Nine spin-polarized electrons on Haldane's sphere at 2l = 16 with Coulomb repulsion in the n = 1 level

N = 9 spin-polarized electrons share the 17 orbitals of one Landau level on a sphere, a finite shell with l = 8. That is the value 2l = 2 N − 2 of the composite-fermion liquid ν = 1/2 state. With n_m the number of pairs of angular momentum 2l − m (m odd), and Haldane's pseudopotentials V_m as coefficients,
H = 0.4909 n₁ + 0.3909 n₃ + 0.2974 n₅ + 0.2572 n₇ + 0.2345 n₉ + 0.2208 n₁₁ + 0.2127 n₁₃ + 0.2085 n₁₅.
These are the rounded values for 1/r (in units of e²/εℓ) in the n = 1 Landau level, with r the chord in magnetic lengths ℓ and radius √7. There is no neutralizing background. Bound the ground-state energy E.

Bounds are rounded outwards (lower ones down, upper ones up), and the certificate's constant down. Gaps come from the printed numbers.

The 8 numbers n_m ≥ 0 sum to 36. Spread evenly over the pair states they give 12.060, the mean energy of all 24,310 states. The occupations 11100000011111100 of the L_z orbitals give E ≤ 11.630. An unrestricted determinant (0.1 s) gives E ≤ 11.602. The best vector in 910 occupation states (70 ms) gives E ≤ 11.503. Gaps to the best upper bound are given as shares of the 0.557 gained below that mean.

Minimizing ⟨H⟩ over mean n_m, under conditions that every state obeys, bounds E from below. The rank-k density multipole has the square G_k = 9 + 2 Σ R_k(m) n_m ≥ 0, where the 6j symbol in R_k(m) = 17(−1)^m{8 8 16−m; 8 8 k} makes it a polynomial in x = (16 − m)(17 − m)/144 − 1: R₁ = x, R₂ = (144 x² + x − 48)/95. The eight holes form h_m = n_m − (1/17) w_m ≥ 0 pairs in a channel of w_m states, so n₁ ≥ 31/17, n₃ ≥ 27/17, n₅ ≥ 23/17 and so on.
With G₁ alone, the minimum 10.499 has n₅ = 216/7 and n₇ = 36/7, where R₁ ≈ −0.083, −0.375 and G₁ = 0. Dually, with rounded multipliers, every V_m ≥ 0.3088 + 0.1378 R₁, and Σ R_k n_m ≥ −4.5, so E ≥ 36·0.3088 − 4.5·0.1378 ≥ 10.496.
With G₁ and G₂ alone, the minimum 11.254 has n₁ ≈ 5.82, n₅ = 308/13 and n₁₅ ≈ 6.49, where R₂ ≈ 0.175, −0.496, 0.958 and G₁ = G₂ = 0. Dually, again with rounded multipliers, every V_m ≥ 0.3456 + 0.2010 R₁ + 0.0637 R₂, so E ≥ 36·0.3456 − 4.5·0.2647 ≥ 11.250.
With G₁, …, G₃ alone, the minimum 11.257 has n₁ ≈ 5.90, n₅ = 162/7, n₇ = 45/77 and n₁₅ ≈ 6.37, where R₃ ≈ −0.246, 0.110, 0.434, −0.917 and G₁ = G₂ = G₃ = 0.
With G₁, …, G₅ alone, the minimum 11.283 has n₁ ≈ 6.30, n₅ ≈ 21.95, n₁₁ ≈ 1.90 and n₁₃ ≈ 5.86, where R₅ ≈ −0.456, −0.101, 0.431, −0.039 and G₁ = G₂ = G₅ = 0.
Each row gives the bound, and the multipole that its minimum violates most, both from unrounded n_m.
conditions | E ≥ | gap | worst multipole | time
G_k, k ≤ 1 | 10.499 | 180% | G₂ = −25 | <1 ms
G_k, k ≤ 2 | 11.254 | 45% | G₅ = −11 | <1 ms
G_k, k ≤ 3 | 11.257 | 44% | G₅ = −12 | <1 ms
G_k, k ≤ 4 | 11.257 | 44% | G₅ = −12 | <1 ms
G_k, k ≤ 5 | 11.283 | 39% | G₆ = −13 | <1 ms
G_k, k ≤ 6 | 11.345 | 28% | G₁₀ = −5.5 | <1 ms
G_k, k ≤ 8 | 11.351 | 27% | G₁₀ = −5.2 | 1 ms
G_k, k ≤ 10 | 11.356 | 26% | G₁₁ = −5.0 | 2 ms
G_k, k ≤ 12 | 11.360 | 26% | G₁₄ = −0.13 | 2 ms
G_k, k ≤ 16 | 11.361 | 25% | all ≥ 0 | 3 ms
all G_k, holes | 11.366 | 25% | all ≥ 0 | 4 ms
Onsager's choice, subtracting the potential's own multipole expansion, gives 10.512 (gap 178%).

A rounded certificate for the full linear program subtracts
0.10115 G₁ + 0.03119 G₂ + 0.00514 G₅ + 0.00326 G₆ + 0.00097 G₁₀ + 0.00465 G₁₁ + 0.00632 h₃
from H, leaving the constant −1.30721 and pair energies ≥ 0.35202. So E ≥ 36·0.35202 − 1.30721 ≥ 11.365. The best trial state's excess of 0.138 over that sits, by unrounded values, in G₂ (33%), h₃ (19%), G₁₁ (16%), G₅ (14%), G₆ (14%) and G₁₀ (4%). The unrounded certificate, which isn't printed, proves the stronger 11.366.

For cubic O, O†O + OO† has no three-body part, so it constrains the n_m too. Its positivity for O = a†a†a† (T1: 19 blocks up to 3×3, 30 ms) gives 11.416 (gap 16%). Adding O = a†a†a (T2: 23 blocks up to 8×8, 90 ms) gives 11.453 (gap 9.0%). In all, 11.453 ≤ E ≤ 11.503, with the lower bound from the run with T2, whose own certificate isn't printed.

The mean n_m at each optimum, and the structure factor from all the unrounded n_m (uncertified):
m | x | spread evenly | linear program | + T1, T2 | best trial
1 | 0.67 | 8.21 | 6.98 | 6.63 | 6.48
3 | 0.26 | 7.15 | 1.59 | 4.21 | 5.58
5 | −0.08 | 6.09 | 14.01 | 9.41 | 6.85
7 | −0.38 | 5.03 | 3.41 | 6.35 | 7.84
9 | −0.61 | 3.97 | 6.37 | 4.67 | 4.48
11 | −0.79 | 2.91 | 1.48 | 2.87 | 2.88
13 | −0.92 | 1.85 | 1.03 | 1.38 | 1.45
15 | −0.99 | 0.79 | 1.13 | 0.47 | 0.43
G_k/9 for k = 1, …, 12, linear program: 0, 0, 1.30, 1.05, 0, 0, 0.41, 1.79, 1.22, 0, 0, 0.45.
+ T1, T2: 0.00, 0.10, 1.22, 0.71, 0.33, 0.31, 0.71, 0.95, 0.79, 0.50, 0.34, 0.31.
Best trial: 0.00, 0.16, 1.18, 0.54, 0.40, 0.63, 0.73, 0.55, 0.61, 0.69, 0.54, 0.32.

Adding ⟨H⟩ ≤ 11.503 and extremizing each quantity proves that every ground state has 5.06 ≤ ⟨n₁⟩ ≤ 7.40, 3.40 ≤ ⟨n₃⟩ ≤ 8.08, 4.24 ≤ ⟨G₃⟩ ≤ 12.59 and G₁ ≤ 0.496. As L(L + 1) = 72 G₁, its angular momentum is L ≤ 5, out of a possible 36.